The best order of 6 unequal ions in a linear harmonic trap

6 classical particles move on the x axis: 2 of kind A (charge q = 1, trap energy 0.5x²), 2 of kind B (charge q = 2, trap energy x²), 1 of kind C (charge q = 4, trap energy 2x²) and 1 of kind D (charge q = 9, trap energy 4.5x²). A pair at distance r adds qq′/r. Find the order in the ground state, and enclose its energy E₀.

Bounds, including the cost of other orders, are rounded outwards (lower ones down, upper ones up), and the closest rival's energy down and its slack up. Percentages come from the printed bounds.

Clusters first. Write each trap energy as kx²/2. The k total 19, so Lagrange's identity bounds the trap energy below by Σ_pairs kk′r²/38, and each pair can be minimized alone.
pair | number | energy | best r | minimum
AA | 1 | (1/38)r² + 1/r | 2.668 | 0.5621
AB | 4 | (1/19)r² + 2/r | 2.668 | 1.1243
AC | 2 | (2/19)r² + 4/r | 2.668 | 2.2485
AD | 2 | (9/38)r² + 9/r | 2.668 | 5.0592
BB | 1 | (2/19)r² + 4/r | 2.668 | 2.2485
BC | 2 | (4/19)r² + 8/r | 2.668 | 4.4971
BD | 2 | (9/19)r² + 18/r | 2.668 | 10.1184
CD | 1 | (18/19)r² + 36/r | 2.668 | 20.2368
So E₀ ≥ 71.39. The sum of a triple's three such pair energies has the minimum (certified as below) ABA 3.064 (×2), ACA 5.360 (×1), ADA 11.018 (×1), ABB 4.941 (×2), ACB 8.422 (×4), ADB 16.946 (×4), ADC 28.731 (×2), BCB 12.258 (×1), BDB 23.715 (×1), BDC 37.123 (×2). Each pair lies in 4 triples, and dividing the total by 4 gives E₀ ≥ 75.38. The 15 clusters of 4, divided by 6, give 79.63. The 6 clusters of 5, divided by 4, give 82.99.

In a fixed order each pair energy is convex in x′ − x, so it lies above its tangent at trial positions, a constant force qq′/r². The particles then decouple. With G the net force on one from the others, minimizing kx²/2 − Gx gives E ≥ E_trial − Σ (kx − G)²/(2k) for that whole order. Take ABCDBA at −3.5, −2.52, −1.27, 0.61, 2.37, 3.38. For each later particle, a row gives the distance, the pair energy and the force on that particle.
A₁ | 0.98, 2.0408, 2.0825 | 2.23, 1.7937, 0.8044 | 4.11, 2.1898, 0.5328 | 5.87, 0.3407, 0.058 | 6.88, 0.1453, 0.0211
B₂ | 1.25, 6.4, 5.12 | 3.13, 5.7508, 1.8373 | 4.89, 0.818, 0.1673 | 5.9, 0.339, 0.0575
C₃ | 1.88, 19.1489, 10.1856 | 3.64, 2.1978, 0.6038 | 4.65, 0.8602, 0.185
D₄ | 1.76, 10.2273, 5.811 | 2.77, 3.2491, 1.173
B₅ | 1.01, 1.9802, 1.9606
particle | G | kx | slack
A₁ | −3.4988 | −3.5 | 7.2×10⁻⁷
B₂ | −5.0996 | −5.04 | 0.00089
C₃ | −5.05 | −5.08 | 0.00011
D₄ | 5.5717 | 5.49 | 0.00037
B₅ | 4.6795 | 4.74 | 0.00092
A₆ | 3.3972 | 3.38 | 0.00015
The rows' pair energies sum to 6.5103 + 13.3078 + 22.2069 + 13.4764 + 1.9802, and the trap adds 28.7048. The minimum for ABCDBA is therefore in [86.1839, 86.1865].

trial for ABCDBA | lower | upper | gap/E₀
equal spacing 1.4 from −3.7, matched to the equilibrium | 61 | 90 | 34%
equilibrium rounded to 0.1 | 85.96 | 86.22 | 0.30%
equilibrium rounded to 0.01 | 86.1839 | 86.1865 | 0.0030%
equilibrium rounded to 0.001 | 86.186083 | 86.186112 | 3.4×10⁻⁵%
Measured from the final upper bound, the cluster bounds leave 17%, 13%, 7.6% and 3.7%.

The closest rival, AACDBB, taken at −3.51, −2.73, −1.62, 0.29, 1.96, 3.06, has the unbalanced forces 0.0101, −0.0102, −0.0113, 0.0681, 0.0103, 0.003, so it can't go below its energy less its slack, 86.2166 − 0.0005 = 86.2161. Certifying all 90 orders (up to reflection) at their equilibria, in interval arithmetic, took 0.2 s. The table has the lowest 14 and the highest two.
rank | order | spacings | E, at least
1 | ABCDBA | 0.98, 1.25, 1.88, 1.75, 1.01 | 86.186108
2 | AACDBB | 0.78, 1.11, 1.91, 1.67, 1.10 | 86.2165
3 | AABDCB | 0.76, 0.85, 1.65, 1.92, 1.39 | 86.2649
4 | ABBDCA | 0.97, 0.99, 1.60, 1.97, 1.31 | 86.2671
5 | ABADCB | 0.97, 0.82, 1.42, 1.92, 1.39 | 86.328
6 | ABCDAB | 0.98, 1.25, 1.88, 1.50, 0.92 | 86.399
7 | ABDCAB | 1.01, 1.75, 1.88, 1.03, 0.87 | 86.465
8 | ACADBB | 1.29, 1.03, 1.38, 1.66, 1.10 | 86.521
9 | ABDBCA | 1.01, 1.75, 1.56, 1.19, 1.28 | 86.545
10 | ACDBAB | 1.31, 1.97, 1.59, 0.78, 0.85 | 86.584
11 | ACDABB | 1.31, 1.97, 1.37, 0.78, 1.05 | 86.602
12 | ABDACB | 1.01, 1.75, 1.36, 0.99, 1.36 | 86.616
13 | BAADCB | 0.85, 0.63, 1.39, 1.92, 1.39 | 86.652
14 | BACDAB | 0.87, 1.03, 1.87, 1.50, 0.92 | 86.678
89 | CBBAAD | 1.16, 0.82, 0.64, 0.52, 1.26 | 91.71
90 | CBAABD | 1.14, 0.65, 0.49, 0.64, 1.48 | 91.88
The first equilibrium's energy is at most 86.186109. So 86.186108 ≤ E₀ ≤ 86.186109, and the ground state is ABCDBA. Any inequivalent order costs at least 0.030 more, about 0.035% of E₀.